Weighted Anderson clusters for a spin-1 Heisenberg strip with four sites, three triangles and one square per cell

Each cell n ∈ ℤ has spins aₙ, bₙ, cₙ and dₙ of length 1 (ħ = 1), and

H = Σₙ [aₙ·bₙ + aₙ·cₙ + aₙ·dₙ + bₙ·cₙ + bₙ·aₙ₊₁ + cₙ·dₙ + cₙ·bₙ₊₁ + dₙ·bₙ₊₁].

Bound the ground-state energy per cell, e, by sharing each coupling among its copies in a finite cluster, equally and then optimally.

Gaps come from the printed, rounded bounds.

If the translates of K add up to H, then e is at least K's lowest level. All bounds are verified and rounded outwards. On the consecutive sites a₁, b₁, c₁, d₁, a₂, b₂ (written a₁…b₂), equal shares give

K = (1/2) (a₁·b₁ + a₂·b₂) + a₁·c₁ + a₁·d₁ + b₁·c₁ + b₁·a₂ + c₁·d₁ + c₁·b₂ + d₁·b₂.

The lowest sectors of K begin at −7.860 for total spin 0 (15 multiplets), −7.151 for 1 (36), −5.745 for 2 (40) and −3.730 for 3 (29). So e ≥ −7.860.

The lowest multiplet has ⟨a₁·b₁⟩ = 0.42 and ⟨a₂·b₂⟩ = −1.12. To first order, moving part of a positive coupling to a copy with a higher mean raises the level. Optimizing and rounding gives

K = a₁·b₁ + a₁·c₁ + a₁·d₁ + b₁·c₁ + b₁·a₂ + c₁·d₁ + c₁·b₂ + d₁·b₂.

The lowest sectors of K begin at −7.373 for total spin 0, −7.221 for 1, −6.072 for 2 and −3.987 for 3. So e ≥ −7.373. This cluster's −7.368 in the table below uses the shares before rounding.

Matrix-product states of bond dimension χ give e ≤ −4.968 (χ = 2), −5.502 (χ = 4), −5.862 (χ = 8), −6.074 (χ = 16), −6.169 (χ = 32) and −6.188 (χ = 48). For 7 of the 9 clusters tried, picked by their results, the table has the lower bound with equal shares, that level's total spin, and the bound with optimized shares. A gap is the distance to −6.188 as a fraction of |e| ≈ 6.188.

cluster | spins | states | equal shares | total spin | gap | optimized | gap | time
a₁…b₂ | 6 | 729 | −7.860 | 0 | 27% | −7.368 | 19% | 0.05 s
a₁…c₂ | 7 | 2187 | −7.360 | 0 | 19% | −7.174 | 16% | 0.08 s
b₁…d₂ | 7 | 2187 | −7.357 | 0 | 19% | −6.979 | 13% | 0.07 s
c₁…a₃ | 7 | 2187 | −6.787 | 2 | 9.7% | −6.779 | 9.6% | 0.04 s
d₁…b₃ | 7 | 2187 | −7.715 | 1 | 25% | −7.274 | 18% | 0.1 s
b₁…a₃ | 8 | 6561 | −7.172 | 1 | 16% | −6.689 | 8.1% | 0.2 s
b₁…b₃ | 9 | 19683 | −7.475 | 1 | 21% | −6.566 | 6.1% | 1 s

So −6.566 ≤ e ≤ −6.188. The lower bound comes from the row b₁…b₃, by a separate certificate that is not printed. On b₁…d₂ optimizing gains 0.378. With the rest kept equal, reweighting bₙ·cₙ alone recovers 67% of the unrounded gain; cₙ·dₙ alone, 52% (separate gains need not add up).

On b₁…b₃, the rounded shares below, listed from left to right, prove e ≥ −6.568. This cluster's −6.566 in the table above uses the shares before rounding. At the optimum, some state of the lowest level gives all copies of a term one mean. The means are uncertified.

term | copies' means at equal shares | new shares | common mean at the optimum | trial state
aₙ·bₙ | 0.31, −1.21 | 0.88, 0.12 | −0.564 | −0.557
aₙ·cₙ | −1.13 | 1 | −0.217 | −0.191
aₙ·dₙ | −1.56 | 1 | −1.475 | −1.474
bₙ·cₙ | −1.59, −1.06 | 0.06, 0.94 | −1.081 | −1.057
bₙ·aₙ₊₁ | −0.88, −1.47 | 0.38, 0.62 | −1.193 | −1.041
cₙ·dₙ | −1.17, 0.81 | 0.36, 0.64 | −0.328 | −0.227
cₙ·bₙ₊₁ | 0.19, −1.30 | 0.8, 0.2 | −0.983 | −1.030
dₙ·bₙ₊₁ | −1.05, −1.13 | 0.65, 0.35 | −0.724 | −0.609

With coupling J on dₙ·bₙ₊₁, the cluster a₁…b₂ has these rounded best shares. The upper bounds use χ ≤ 16.

J | equal-share bound | shares of aₙ·bₙ | e ≥ | e ≤
0.25 | −7.405 | 1, 0 | −7.211 | −6.338
0.5 | −7.428 | 1, 0 | −7.127 | −6.189
1.5 | −8.540 | 1, 0 | −8.004 | −6.592
2 | −9.315 | 1, 0 | −8.776 | −7.278